Five neutrons in the 0k17/2 shell with an attraction in J = 14 pairs alone: bounds on the lowest I = 9/2 level

Five neutrons occupy one j = 17/2 orbit, a finite basis of 18 states. In MeV,
H = −n₁₄,
where n_J counts the pairs of angular momentum J = 0, 2, …, 16. The lowest level thus has as many J = 14 pairs as its quantum numbers permit. Bound E, the lowest of the 13 levels with total spin I = 9/2.

Bounds are rounded outwards (lower ones down, upper ones up), and the certificate's collected terms down. Gaps and percentages come from the printed numbers.

⟨H⟩ depends only on the mean n_J ≥ 0, so minimizing it under any conditions that every state obeys bounds E from below. There are 5·4/2 = 10 pairs, so E ≥ 10·(−1) = −10. Written as a sum over pairs, I² fixes X = 6 n₂ + 20 n₄ + 42 n₆ + 72 n₈ + 110 n₁₀ + 156 n₁₂ + 210 n₁₄ + 272 n₁₆ at I(I + 1) + 5·3·j(j + 1) = 99/4 + 4845/4 = 1236. These sum rules give −5.89, at n₀ = 144/35 and n₁₄ = 206/35.

The square of the rank-k multipole operator (k = 2, …, 17) can't be negative. Recoupled into pairs, it is G_k = 5 + 2 Σ R_k(J) n_J ≥ 0, with R_k(J) = −18{17/2 17/2 J; 17/2 17/2 k} (a 6j symbol). With v particles unpaired (the seniority), the quasi-spin Casimir gives n₀ = (5 − v)(15 − v)/36. The levels divide into 2 with v = 3 and 11 with v = 5, so n₀ ≤ 2/3.

Of these 17 inequalities the minimum violates eight. Each step imposes the violated one that raises the bound most. Only the closest runners-up are named, and bounds come from the unrounded minima.
1. G₃ = 5 − (9044 n₀ + 7091 n₂ + 3241 n₄ − 994 n₆ − 3766 n₈ − 3595 n₁₀ − 329 n₁₂ + 3640 n₁₄ + 1904 n₁₆)/4522 is −7.97 there. Imposing G₃ ≥ 0 gives E ≥ −5.13, at n₄ ≈ 2.07, n₆ ≈ 2.80 and n₁₄ ≈ 5.13. In its place, G₁₇ (which was −3.2) would give −5.66, n₀ ≤ 2/3 would give −5.79 and G₉ (which was −7.4) would give −5.80.
Now all 17 hold. For a certificate, subtract the conditions with rounded multipliers, collect terms, and give all 10 pairs the lowest coefficient:
H ≥ H − 0.122 G₃ + 0.00521 (X − 1236)
≥ −7.0496 + 0.2440 n₀ + 0.2225 n₂ + 0.1916 n₄ + 0.1920 n₆ + 0.2735 n₈ + 0.4761 n₁₀ + 0.8038 n₁₂ + 0.1923 n₁₄ + 1.4684 n₁₆
≥ −7.0496 + 10·0.1916 ≥ −5.14. The unrounded certificate, which isn't printed, proves the stronger −5.13.
Leaving out one group at a time, the linear program falls to −5.79 without the odd-rank G_k, and can spare seniority or the even-rank G_k.

Trial states in this sector bound E from above. One of greatest G₂, with n_J ≈ 0.05, 0.91, 1.97, 0.88, 1.23, 0.82, 1.04, 0.47, 2.63, gives E ≤ −0.46. The best I = 9/2 vector in 299 determinants (70 ms), with n_J ≈ 0.02, 0.76, 0.58, 1.32, 1.45, 1.41, 0.71, 3.61, 0.13, gives E ≤ −3.61. The best vector's excess of 1.53 MeV over −5.14 comes from the certificate's terms (multiplier times value in the unrounded state), led by 0.6122·0.713 for n₁₂ (29%), 0.2845·1.41 for n₁₀ (26%), 0.122·3.05 for G₃ (24%), 1.2768·0.130 for n₁₆ (11%) and 0.0819·1.45 for n₈ (8%).

For O of the form a†a†a† (T1) or a†a†a (T2), the three-body terms of O†O + OO† ≥ 0 cancel, which leaves 46 matrix conditions on the n_J, of size ≤ 9. Step 1 violates 17, above all T2 at rank 1/2. That one implies −83 n₀ + 61 n₂ + 37 n₄ − 9 n₆ + 135 n₈ − 19 n₁₀ + 77 n₁₂ − 48 n₁₄ + 14 n₁₆ ≥ 0, where step 1 has −195, and this cut alone gives −5.05. With all 46, a minimum (uncertified) has n_J ≈ 0.04, 0.48, 0.88, 2.03, 1.80, 0.00, 0.00, 4.76, 0.00.
conditions | E ≥ | gap | time
sum rules | −5.89 | 133% | <1 ms
linear program | −5.13 | 89% | 2 ms
+ T1 | −5.13 | 89% | 30 ms
+ T2 | −4.77 | 68% | 90 ms
Gaps to the upper bound are shares of the 1.71 MeV of binding below −1.90, the mean energy of all states. So −4.77 ≤ E ≤ −3.61 MeV, with the lower bound from the T2 row, whose own certificate isn't printed.

Adding ⟨H⟩ ≤ −3.61 and extremizing each n_J encloses its mean in the true lowest state.
J | linear program | + T1, T2
0 | 0.00 to 0.67 | 0.00 to 0.67
2 | 0.00 to 2.82 | 0.00 to 2.15
4 | 0.00 to 3.87 | 0.00 to 2.76
6 | 0.00 to 4.69 | 0.00 to 3.67
8 | 0.00 to 6.31 | 0.00 to 4.59
10 | 0.00 to 4.27 | 0.00 to 3.26
12 | 0.00 to 2.49 | 0.00 to 2.27
14 | 3.61 to 5.13 | 3.61 to 4.77
16 | 0.00 to 1.20 | 0.00 to 0.98
An average state has n₁₄ = 290/153, so the lowest one has at least 1.9 times as many J = 14 pairs.